Sums of squares for the gap of a 6-state chain with a matrix-product ground state

On an infinite chain with the states |0⟩, |1⟩, |2⟩, |3⟩, |4⟩, |5⟩, Ω has amplitudes ⋯A(s₁)A(s₂)⋯, where
A(0) = [[0,3,0], [0,0,2], [0,0,0]]
A(1) = [[1,0,0], [0,−1,0], [0,0,0]]
A(2) = [[0,0,0], [0,2,0], [0,0,−1]]
A(3) = [[0,1,0], [0,0,−1], [0,0,0]]
A(4) = [[0,0,0], [2,0,0], [0,1,0]]
A(5) = [[0,0,0], [1,0,0], [0,−1,0]]
In H = Σhᵢ, each h projects 2 adjacent sites on the kernel of their density matrix in Ω. Bound the bulk gap Δ.

All bounds are rounded outwards (lower ones down, upper ones up). The percentage width comes from the printed bounds, as does the percentage after “at least”, which is rounded down.

The entries of A(s₁)A(s₂) give the 2-site states that occur in Ω:
(1,1): 6|04⟩ + 3|05⟩ + |11⟩ + 2|34⟩ + |35⟩
(1,2): −3|01⟩ + 6|02⟩ + 3|10⟩ + |13⟩ − |31⟩ + 2|32⟩
(1,3): 6|00⟩ − 3|03⟩ + 2|30⟩ − |33⟩
(2,1): −2|14⟩ − |15⟩ + 4|24⟩ + 2|25⟩ + 2|41⟩ + |51⟩
(2,2): 2|04⟩ − 2|05⟩ + |11⟩ − 2|12⟩ − 2|21⟩ + 4|22⟩ − |34⟩ + |35⟩ + 6|40⟩ + 2|43⟩ + 3|50⟩ + |53⟩
(2,3): −2|02⟩ − 2|10⟩ + |13⟩ + 4|20⟩ − 2|23⟩ + |32⟩
(3,1): 2|44⟩ + |45⟩ − 2|54⟩ − |55⟩
(3,2): −|24⟩ + |25⟩ − |41⟩ + 2|42⟩ + |51⟩ − 2|52⟩
(3,3): |22⟩ + 2|40⟩ − |43⟩ − 2|50⟩ + |53⟩
They span 9 of 36 dimensions. Products of length 2 span all 3×3 matrices and 3 sites have exactly 9 zero-energy states. So on any longer stretch those differ only by their end indices, and Ω is the infinite chain's only one. The range of h, split into the parts P that it does not mix, is the orthogonal complement, spanned by these vectors:
P₁: |03⟩ + |30⟩ − |33⟩; |00⟩ + |03⟩ − |30⟩ + |33⟩; |30⟩ + 2|33⟩
P₂: |01⟩ + |02⟩ − |10⟩; |01⟩ + |10⟩ − |23⟩; |13⟩ − |31⟩ − |32⟩; |01⟩ + |10⟩ + |20⟩ + |23⟩; |10⟩ − |13⟩ + |20⟩ − |32⟩; |01⟩ − |13⟩ − 2|31⟩ + |32⟩
P₃: |11⟩ − |35⟩; |12⟩ − |21⟩; |05⟩ − |11⟩ − |12⟩ − |34⟩; |12⟩ − |43⟩ + |50⟩ + |53⟩; |11⟩ − |22⟩ − |34⟩ + |35⟩ + |53⟩; |12⟩ + |21⟩ − |22⟩ + |40⟩ + |43⟩; |04⟩ − |05⟩ − |11⟩ + |12⟩ + |21⟩ − |34⟩; |21⟩ + 2|22⟩ − |40⟩; |22⟩ − |43⟩ − 2|53⟩
P₄: |42⟩ + |52⟩; |14⟩ + |24⟩ − |41⟩; |15⟩ + |25⟩ − |51⟩; |25⟩ − |41⟩ − |42⟩; |14⟩ − |15⟩ + |25⟩ − |51⟩; |14⟩ + |15⟩ + |41⟩ + |51⟩
P₅: |44⟩ + |54⟩; |45⟩ + |55⟩; |44⟩ − |45⟩ + |55⟩

The transfer map E(X) = ΣA(s)XA(s)ᵀ is [[1,10,0], [5,5,5], [0,2,1]] on X₁₁,X₂₂,X₃₃, [[−1,5], [1,−2]] on X₁₂,X₂₃ (likewise transposed) and 0 on X₁₃ (likewise transposed). From (x + 5)x²(x − 1)(x − 11)(x² + 3x − 3)² = 0 its top eigenvalue is λ = 11, with left eigenvector L = diag(1, 2, 1) and right R = diag(5, 5, 1). The next in modulus is −5, so the correlation length is 1.27.

One site has density matrix [[53,0,0,11,0,0], [0,15,−20,0,0,0], [0,−20,41,0,0,0], [11,0,0,7,0,0], [0,0,0,0,45,15], [0,0,0,0,15,15]]/176. A single mode Σₓe^(ikx)(Oₓ − ⟨O⟩)Ω is orthogonal to Ω, so Δ is at most its energy f/S, where f and S are the Fourier sums over all x of ⟨O₀†HOₓ⟩ and of the connected Cₓ = ⟨O₀†Oₓ⟩. Cₓ and S come from unrounded values. The 9 best distinct bounds from the |s⟩⟨t|, with k the best multiple of π/2 or π/3 for each O:
O | ⟨O⟩ | C₀, C₁, C₂ | f | k | S | Δ ≤
|0⟩⟨0| | 53/176 | 0.210, −203/2816, 0.0159 | 0.2185 − 0.07862 cos k | π | 0.4180 | 0.711
|0⟩⟨1| | 0 | 15/176, −45/1936, 0.00493 | 0.0551 − 0.00583 cos k | π | 441/2992 | 0.414
|0⟩⟨2| | 0 | 41/176, −1/121, 17/1331 | 0.1069 + 0.03044 cos k | π | 857/2992 | 0.267
|0⟩⟨3| | 1/16 | 101/2816, −0.00701, 0.00600 | 0.03088 + 0.001625 cos k | π | 25/352 | 0.412
|0⟩⟨5| | 0 | 15/176, −15/484, 0 | 0.0690 − 0.0300 cos k | π | 285/1936 | 0.673
|4⟩⟨1| | 0 | 15/176, −5/242, 35/5324 | 0.0843 − 0.0164 cos k | π | 439/2992 | 0.687
|4⟩⟨2| | 0 | 41/176, −5/968, 105/5324 | 0.1875 + 0.03962 cos k | π | 897/2992 | 0.494
|4⟩⟨4| | 45/176 | 0.190, −155/2816, 0.0156 | 0.1976 − 0.04936 cos k | π | 0.3606 | 0.685
|4⟩⟨5| | 15/176 | 0.0780, −35/2816, 0.0103 | 0.07261 − 0.002074 cos k | π | 0.1393 | 0.537
Optimizing a plane wave of one tensor B that replaces the A's on 1, 2 sites (45, 270 parameters, 0.1 s) gives Δ ≤ 0.179, 0.177 at k = π.

Lower bounds. Let εₘ be the least nonzero level of m consecutive terms with open ends. Terms more than 1 apart commute, so their products are ≥ 0, and ‖h‖ ≤ 1. Squaring the block and adding its translates, as Knabe did, then gives Δ ≥ (mεₘ − 1)/(m − 1), which no length below makes positive. More flexibly, a semidefinite program makes Σᵢⱼhᵢhⱼ/(m − |i − j|) − γΣhᵢ/m + Y⊗1 − 1⊗Y ≥ 0 on the block, where Y acts on the excited states of m − 1 terms, within each class of strings that they connect. Over all translates Y cancels and only distant products are missing, so H² ≥ γH and Δ ≥ γ.
m | largest matrix | εₘ ≥ | unknowns in Y | γ | seconds
2 | 56 | 0.2928 | 99 | 0.0691 | 0.09
3 | 304 | 0.2121 | 4217 | 0.165 | 21

What mattered at m = 2. Each version of that inequality is limited by a worst block state (uncertified), whose products at distance 0, 1, … add up to about the best γ, in units of its energy.
version | % of its energy in the leading parts of h | products by distance | γ
Y = 0 | P₁: 100 | 1.000, −1.414 | none
full | P₃: 49, P₂: 26, P₄: 24, P₁: 1, the rest: <1 | 1.0000, −0.9308 | 0.0691
The best trial state puts 24, 39, 35, 2, ≈0% of its energy in P₁, P₂, P₃, P₄, P₅.

So 0.165 ≤ Δ ≤ 0.177, a width of 6.8% of the upper bound. The level ε₃ exceeds Δ by at least 19%. A ring of 5 sites has gap 0.225 (uncertified), but these bounds are for the infinite chain.